Casimir bounds for Fe₁₄ as a 14-site fragment of the honeycomb lattice

All 14 sites are Fe³⁺ (s = 5/2). H = Σ J Sᵢ·Sⱼ over 14 bonds (model values, cm⁻¹):
J = 20 on 1–3, 2–4, 3–4, 4–5, 5–6, 5–7, 6–8, 7–9, 8–10, 9–10, 9–12, 11–12, 11–13, 12–14
Bound E₀, the lowest of its 7.8×10¹⁰ energies, by splitting H into solvable pieces.

Bounds, including those in the coupled state's steps, are rounded outwards (lower ones down, upper ones up). Gaps, the slack and its shares come from the printed numbers.

If H is a sum of pieces, E₀ is at least the sum of their lowest eigenvalues. S(A) sums the spins on the sites A, so S(A)² = Σ s(s+1) + 2Σ Sᵢ·Sⱼ. Two such spins of sizes a and b, coupled to c (written a ⊗ b → c), have S(A)·S(B) = [c(c+1) − a(a+1) − b(b+1)]/2. Images are under (1 13)(2 14)(3 11)(4 12)(5 9)(6 10).

Minimizing each bond, E₀ ≥ −14×20×(5/2)×(5/2 + 1) = −2450. That would need S₄·S(2,3,5) = −3×8.75 = −26.25, below its minimum −21.25.

A star is a site with some of its neighbours. A linear program shares the couplings among stars:
  20 S₅·S(4,6,7) ≥ −20×(5/2)×(15/2 + 1) = −425; likewise S₉·S(7,10,12)
  20 S₃·S(1,4) ≥ −20×(5/2)×(5 + 1) = −300; likewise S₁₁·S(12,13)
  20 S₈·S(6,10) ≥ −20×(5/2)×(5 + 1) = −300
  20 S₂·S₄ ≥ −20×(5/2)×(5/2 + 1) = −175; likewise S₁₂·S₁₄
So E₀ ≥ −2×425 − 2×300 − 300 − 2×175 = −2100.

Any state's mean energy bounds E₀ from above. A collinear state with 2, 3, 5, 8, 9, 11, 14 down satisfies every bond and gives −14×125 = −1750. In a coupled state Sᵢ acts as gᵢS(A) (projection theorem), with g = 1 at first. Joining A to B adds the energy K times the product S(A)·S(B), where K = Σ J gᵢgⱼ over the bonds between them:
  Align S(1,4) to 5: g = 1/2.
  Align S(2,11,14) to 15/2: g = 1/3.
  Align S(6,7) to 5: g = 1/2.
  S(1,4) with S₃, 5 ⊗ 5/2 → 5/2: product (8.75 − 30 − 8.75)/2 = −15, K = 2×20×(1/2) = 20, energy −300; g scales by (30 − 15)/8.75 = 12/7 and −5/7.
  S(1,3,4) with S(6,7), 5/2 ⊗ 5 → 15/2: product (63.75 − 8.75 − 30)/2 = 12.5, K = 0, energy 0; g scales by (8.75 + 12.5)/63.75 = 1/3 and 2/3.
  S(1,3,4,6,7) with S₅, 15/2 ⊗ 5/2 → 5: product (30 − 63.75 − 8.75)/2 = −21.25, K = 20×(2/7) + 2×20×(1/3) = 400/21, energy −8500/21; g scales by (63.75 − 21.25)/30 = 17/12 and −5/12.
  S(1,3…7) with S₁₀, 5 ⊗ 5/2 → 15/2: product (63.75 − 30 − 8.75)/2 = 12.5, K = 0, energy 0; g scales by (30 + 12.5)/63.75 = 2/3 and 1/3.
  S(1,3…7,10) with S₈, 15/2 ⊗ 5/2 → 5: product (30 − 63.75 − 8.75)/2 = −21.25, K = 20×(17/54) + 20×(1/3) = 350/27, energy −14875/54; g scales by (63.75 − 21.25)/30 = 17/12 and −5/12.
  S(1,3…8,10) with S₁₂, 5 ⊗ 5/2 → 15/2: product (63.75 − 30 − 8.75)/2 = 12.5, K = 0, energy 0; g scales by (30 + 12.5)/63.75 = 2/3 and 1/3.
  S(1,3…8,10,12) with S₉, 15/2 ⊗ 5/2 → 5: product (30 − 63.75 − 8.75)/2 = −21.25, K = 20×(289/972) + 20×(17/54) + 20×(1/3) = 4595/243, energy < −401.826; g scales by (63.75 − 21.25)/30 = 17/12 and −5/12.
  S(1,3…10,12) with S₁₃, 5 ⊗ 5/2 → 15/2: product (63.75 − 30 − 8.75)/2 = 12.5, K = 0, energy 0; g scales by (30 + 12.5)/63.75 = 2/3 and 1/3.
  S(1,3…10,12,13) with S(2,11,14), 15/2 ⊗ 15/2 → 0: product (0 − 63.75 − 63.75)/2 = −63.75, K = 20×(4913/20412)×(1/3) + 2×20×(17/54)×(1/3) + 20×(1/3)×(1/3) > 8.02436, energy < −511.552.
So E₀ ≤ −300 − 8500/21 − 14875/54 − 401.826 − 511.552 < −1893.6, with S = 0.

method | certified E₀ | relative gap to −1988.6
14 bonds | ≥ −2450.0 | 23%
+ 22 stars | ≥ −2100.0 | 5.6%
+ mixtures of S(A)², S(B)², S(A)·S(B) on pairs, ≤ 6 connected sites, stars or bicliques (0.6 s) | ≥ −2100.0 | 5.6%
SDP, ⟨O†O⟩ ≥ 0 for O linear in the spins (49 moments, <0.1 s) | ≥ −2450.1 | 23%
SDP, O quadratic (2177 moments, 6 s) | ≥ −1993.6 | 0.25%
collinear | ≤ −1750.0 | 12%
coupled | ≤ −1893.6 | 4.8%
matrix-product state (80 multiplets kept, S = 0, 2 s) | ≤ −1988.6 | 0

Uncertified ⟨Sᵢ·Sⱼ⟩, averaged over images, in the matrix-product state (coupled state in brackets): −7.90 (−7.29) on 1–3, −7.45 (−5.90) on 2–4, −6.65 (−7.09) on 3–4, −6.44 (−6.58) on 4–5, −6.96 (−6.89) on 5–6, −7.01 (−6.70) on 5–7, −7.29 (−6.89) on 6–8. The last split's slack, −1988.6 + 2100 = 111.4, divides among its pieces by how far their means in that state (from unrounded correlations) exceed their minima:
piece | mean | minimum | share with images
20 S₂·S₄ | −149 | −175 | 47%
20 S₅·S(4,6,7) | −408.2 | −425 | 30%
20 S₃·S(1,4) | −291.2 | −300 | 16%
20 S₈·S(6,10) | −291.7 | −300 | 7%